Local-energy lower bounds in the Pᵉ sector of charges −3, −1, +4 with masses 2, 1, 12

Particles 1, 2 and 3 have charges −3, −1, +4 and masses 2, 1, 12, and move in continuous space. With ħ = 1,
H = p₁²/4 + p₂²/2 + p₃²/24 − 12/r₁ − 4/r₂ + 3/r₁₂,
where r₁ and r₂ are measured from particle 3 and p₃ = −p₁ − p₂.
The Pᵉ sector has L = 1 and even parity. It has no s orbitals, so its continuum starts at E∞ = −216/7, the 2p energy of the pair (1, 3), whose reduced mass is 12/7. Bound the bottom E₁ of its spectrum from below without knowing any higher level, with gaps relative to the binding energy B = E∞ − E₁.

Bounds and the final range are rounded outwards (lower ends down, upper ends up). Gaps come from the printed numbers.

Barta's inequality. Every function of the sector with L_z = 1 is A times a function of r₁, r₂, r₁₂, with wⱼ = xⱼ + iyⱼ and A = w₁z₂ − z₁w₂. Take φ = N exp(−S) with N = A, which needn't be normalizable. Writing ψ = φf gives ⟨H⟩ = ∫ |φ|² Σᵢ|∇ᵢf|²/(2mᵢ) + ⟨Hφ/φ⟩, so E₁ is at least the infimum of the local energy Hφ/φ = V + Σᵢ(ΔᵢS − |∇ᵢS|² + 2∇ᵢS·∇ᵢN/N)/(2mᵢ), as the kinetic energy annihilates N. The poles of the potential V cancel if S's slope in each distance is exactly that pair's reduced mass times its attraction, divided by 1 plus the order of N's zero where that pair meets, here (12/7) × 12/2, (12/13) × 4/2 and −(2/3) × 3/2. That gives S₀ = (72/7)r₁ + (24/13)r₂ − r₁₂ and, with θᵢ the angle at particle i,
Hφ/φ = −12177/364 + (36/7) cos θ₁ + (24/13) cos θ₂ − (144/91) cos θ₃.
This is least on a straight line, since a stationary triangle would need all three cosines' coefficients to share a strict sign. With particle 1, 2 or 3 in the middle it is −13953/364, −11553/364 or −9057/364, so E₁ ≥ −13953/364. Dropping the repulsion and p₃² gives −38, which is better. From above, 111 Hylleraas terms give E₁ ≤ −30.97500, which sets the scale B ≈ 0.1179.

Cubic corrections. Take S = S₀ + P/(ℓ² + r₁² + r₂²) with ℓ = 0.3, where the cubic P leaves those slopes unchanged wherever two particles meet. Hφ/φ is concave in P, so the best P solves a convex problem. Its terms were dropped one at a time, always the one least missed on a sample of triangles. The table admits them in the reverse order, and gives the best bound so far:
term added | E₁ ≥ | gap/B
r₂(r₁² − r₁₂²) | −13953/364 | 62
r₂² | −35.63 | 39
r₁³ | −33.72 | 23
r₁² | −32.06 | 9.2
r₂³ | −31.843 | 7.4
r₁₂³ | −31.705 | 6.2
[r₁r₂(r₁ + r₂ − r₁₂) + r₁₂(r₁² + r₂²)/2] | −31.298 | 2.7
r₁(r₂² − r₁₂²) | −31.085 | 0.93
r₁₂² | −31.085 | 0.93
r₁₂(r₁² − r₂²) | −31.079 | 0.88
With all the terms, ℓ = 0.7 gives −31.173, ℓ = 2 gives −31.948 and ℓ = 6 gives −34.33.

Certificates. Clearing denominators turns Hφ/φ − E into a polynomial of degree 11, and its Bernstein coefficients are checked to be nonnegative on boxes of size and shape that cover all triangles, however large. With P's coefficients rounded, which can cost a little,
P = 0.28r₂² − 0.83r₂(r₁² − r₁₂²) proves E₁ ≥ −35.65;
P = 1.82r₁² + 0.861r₂² − 3.19r₁³ − 0.605r₂(r₁² − r₁₂²) proves E₁ ≥ −32.07;
P = 1.525r₁² + 1.335r₂² − 1.353r₁³ − 1.019r₂³ − 0.3227r₁₂³ − 0.2988r₁(r₂² − r₁₂²) − 0.9169r₂(r₁² − r₁₂²) + 0.453[r₁r₂(r₁ + r₂ − r₁₂) + r₁₂(r₁² + r₂²)/2] proves E₁ ≥ −31.086. On a few triangles, the local energy of S₀ compares as follows with that for the last P, whose three parts use the unrounded slopes:
r₁, r₂, r₁₂ | Hφ/φ for S₀ | S's three slopes | V | terms linear in S | quadratic term | Hφ/φ
0.1, 0.2, 0.2 | −30.95 | 11.4, 3.79, −0.651 | −125.00 | 164.57 | −44.10 | −4.53
0.1, 0.2, 0.3 | −24.88 | 11.5, 4.06, −0.692 | −130.00 | 171.27 | −36.97 | 4.30
0.1, 0.5, 0.4 | −38.33 | 10.5, 1.74, −0.223 | −120.50 | 126.53 | −35.93 | −29.90
0.2, 0.1, 0.1 | −31.74 | 12.1, 2.84, −0.837 | −70.00 | 108.04 | −48.08 | −10.04
0.2, 0.3, 0.4 | −27.91 | 10.8, 2.83, −0.476 | −65.83 | 76.54 | −35.12 | −24.41
0.2, 1, 1 | −31.29 | 10.2, 0.830, 1.59e-4 | −61.00 | 60.91 | −30.96 | −31.05
0.4, 0.5, 0.1 | −38.33 | 10.0, 1.60, −0.784 | −8.00 | 12.17 | −35.12 | −30.95
0.5, 0.2, 0.4 | −30.30 | 9.74, 2.18, −0.653 | −36.500 | 39.785 | −29.234 | −25.949

What holds the cubic bound down at ℓ = 0.3. The dual optimum (uncertified) is a distribution over the triangles where Hφ/φ is least. Each row merges nearby triangles and shows the heaviest:
weight | r₁, r₂, r₁₂
68% | infinitely large, as 0.01 : 0.99 : 1.00
27% | 0.22, 0.97, 1.03
2% | 0.288, 0.528, 0.240 (flat)
2% | ≈ 0, 1.28, 1.28 (flat)
1% | all others

Higher degrees. Take S = S₀ + P/(ℓ² + r₁² + r₂²)ⁿ, with P of degree 2n + 1 and ℓ from a coarse scan:
n | coefficients | ℓ | E₁ ≥ | gap/B | seconds
1 | 10 | 0.3 | −31.079 | 0.88 | 1
2 | 40 | 2 | −31.0322 | 0.49 | 20
3 | 98 | 2 | −30.98087 | 0.050 | 100
At n = 3 the proof falls short of the optimum on sampled triangles by over 15% of the gap, so these functions may allow a better bound.
So −30.98087 ≤ E₁ ≤ −30.97500. The binding energy lies between 0.11785 and 0.12373.